Heat-bath dynamics of the paths of a 3-state Markov chain

A doubly infinite sequence of the letters a, b, c is a stationary Markov chain, whose transition matrix is [[1,2,1], [3,1,0], [1,2,1]]/4. At rate 1 each site is redrawn given all the others. Bound the generator's gap Δ in equilibrium.

All bounds are rounded outwards (lower ones down, upper ones up). The percentage width comes from the printed bounds, as does the percentage after “at least”, which is rounded down.

Minus the generator is H = Σhᵢ, with projectors hᵢ = 1 − (conditional average over site i). In each context, with a dot for that site, the odds of a:b:c are
1:6:1 in a·a c·a
1:1:1 in a·b c·b
1:0:1 in a·c c·c
1:1:0 in b·a
6:1:0 in b·b
Elsewhere its value is forced.
The moves connect all fillings of 2 or more sites, so only constants are invariant.

Path coupling gives Δ ≥ κ if a one-site difference between two copies always heals faster, by κ, than it spreads. The same update rule extends to forbidden configurations, so the copies may pass through those. The difference heals at rate 1, and spreads at the total variation by which it shifts a neighbour's law. When the site beyond is a, b, c, that is:
difference | left | right | worst total
a/b | 5/12, 5/14, 5/12 | 3/8, 11/21, 1/2 | 79/84
a/c | 3/4, 1/2, 3/4 | 0, 0, 0 | 3/4
b/c | 1/3, 1/7, 1/3 | 3/8, 11/21, 1/2 | 6/7
So κ = 1 − 79/84 = 5/84.

H² is H plus anticommutators, and only nearby ones can be negative. They obey {hᵢ,hⱼ} ≥ −c(hᵢ + hⱼ), with c the largest canonical correlation below 1 between the two sites, given the rest. The leading cases, one for each nonzero value:
context | joint weights | c²
a··a | [[1,6,1], [6,6,0], [1,6,1]] | 19/96
a··b | [[1,1,1], [6,1,0], [1,1,1]] | 83/252
a··c | [[1,0,1], [6,0,0], [1,0,1]] | 3/8
b··a | [[1,6,1], [1,1,0], [0,0,0]] | 17/112
b··b | [[6,6,6], [6,1,0], [0,0,0]] | 23/98
b··c | [[1,0,1], [1,0,0], [0,0,0]] | 1²/(2·1·2·1) = 1/4
So c ≤ 0.613: H² ≥ (1 − 2c)H has coefficient −0.226 and fails.

The transfer matrix on a, b, c is [[1,2,1], [3,1,0], [1,2,1]]/4. From (4x + 1)x(x − 1) = 0 its top eigenvalue is 1, with left vector (9, 8, 3) and right (1, 1, 1). So P(aa) = 9/80, P(ab) = 9/40, P(ac) = 9/80, P(ba) = 3/10, P(bb) = 1/10, P(ca) = 3/80, P(cb) = 3/40, P(cc) = 3/80.

Upper bounds. A test function Σₓe^(ikx)uₓ gives Δ ≤ f/S, its Dirichlet form over its variance, per site. Below, [w] is 1 where the string w occurs and 0 elsewhere. For u = [a] − [b] at k = π, f sums probability × rate × |change|² over one direction of each move that contributes: (c→a)a 3/80 × 1/8 × 1; (c→a)b 3/40 × 1/3 × 1; (c→a)c 3/80 × 1/2 × 1; (c→b)a 3/80 × 3/4 × 1; (c→b)b 3/40 × 1/3 × 1; a(b→a)a 27/160 × 1/8 × 4; a(b→a)b 9/160 × 1/3 × 4; b(b→a)a 3/40 × 1/2 × 4; b(b→a)b 1/40 × 6/7 × 4; c(b→a)a 9/160 × 1/8 × 4; c(b→a)b 3/160 × 1/3 × 4. S is the Fourier sum of the covariances at all distances, and both come from unrounded values. The best few distinct bounds from each length of string, with k the best multiple of π/2 or π/3 for each u:
u | mean | covariance at distance 0, 1, … | k | S | f | Δ ≤
[a] | 9/20 | 99/400, −9/100, 9/400 | π | 39/80 | 719/4480 | 0.330
[b] | 2/5 | 6/25, −3/50, 3/200 | π | 2/5 | 37/224 | 185/448
[a] − [b] | 1/20 | 339/400, −63/200, 63/800 | π | 27/16 | 2463/4480 | 0.326
[a] − [c] | 3/10 | 51/100, −9/100, 9/400 | π | 3/4 | 201/560 | 67/140
[ab] | 9/40 | 279/1600, −81/1600, 27/800 | π | 117/320 | 169/896 | 65/126
[ba] | 3/10 | 21/100, −9/100, 9/400 | π | 9/20 | 51/224 | 85/168
[aba] | 27/160 | 0.140, −729/25600, 891/25600 | π | 1539/5120 | 1317/8960 | 0.490
[bab] | 3/20 | 51/400, −9/400, 27/800 | π | 21/80 | 67/448 | 335/588
Optimizing u on 2, 3, 4, 5, 6 sites (5, 13, 34, 89, 233 parameters, 0.5 s) gives Δ ≤ 0.31718, 0.31658, 0.31652, 0.31652, 0.31652 at k = π.

Lower bounds. Let εₘ be the least nonzero level of m consecutive terms with the worst fixed boundary. Terms more than 1 apart commute, so their products are ≥ 0, and ‖h‖ ≤ 1. Squaring the block and adding its translates, as Knabe did, then gives Δ ≥ (mεₘ − 1)/(m − 1). Gosset and Mozgunov's weights j(m + 1 − j) on the terms give (28/27)(ε₆ − 3/28) at m = 6. A semidefinite program also finds a γ for which H² − γH splits into positive m-term pieces and positive distant products, so Δ ≥ γ.
m | largest matrix | εₘ ≥ | that boundary | Knabe | Gosset–Mozgunov | unknowns in the program | γ | seconds
2 | 8 | 0.3876 | a…c | none | none | 16 | 0.302 | 0.05
3 | 21 | 0.3766 | a…c | 0.0649 | 0.106 | 155 | 0.31560 | 0.09
4 | 55 | 0.3529 | a…c | 0.1372 | 0.182 | 1180 | 0.31640 | 0.9
5 | 144 | 0.3444 | a…c | 0.1805 | 0.220 | – | not run | 0.06
6 | 377 | 0.3374 | a…c | 0.204 | 0.238 | – | not run | 0.5

So 0.31640 ≤ Δ ≤ 0.31652, a width of 0.038% of the upper bound. The level ε₆ exceeds Δ by at least 6.5%.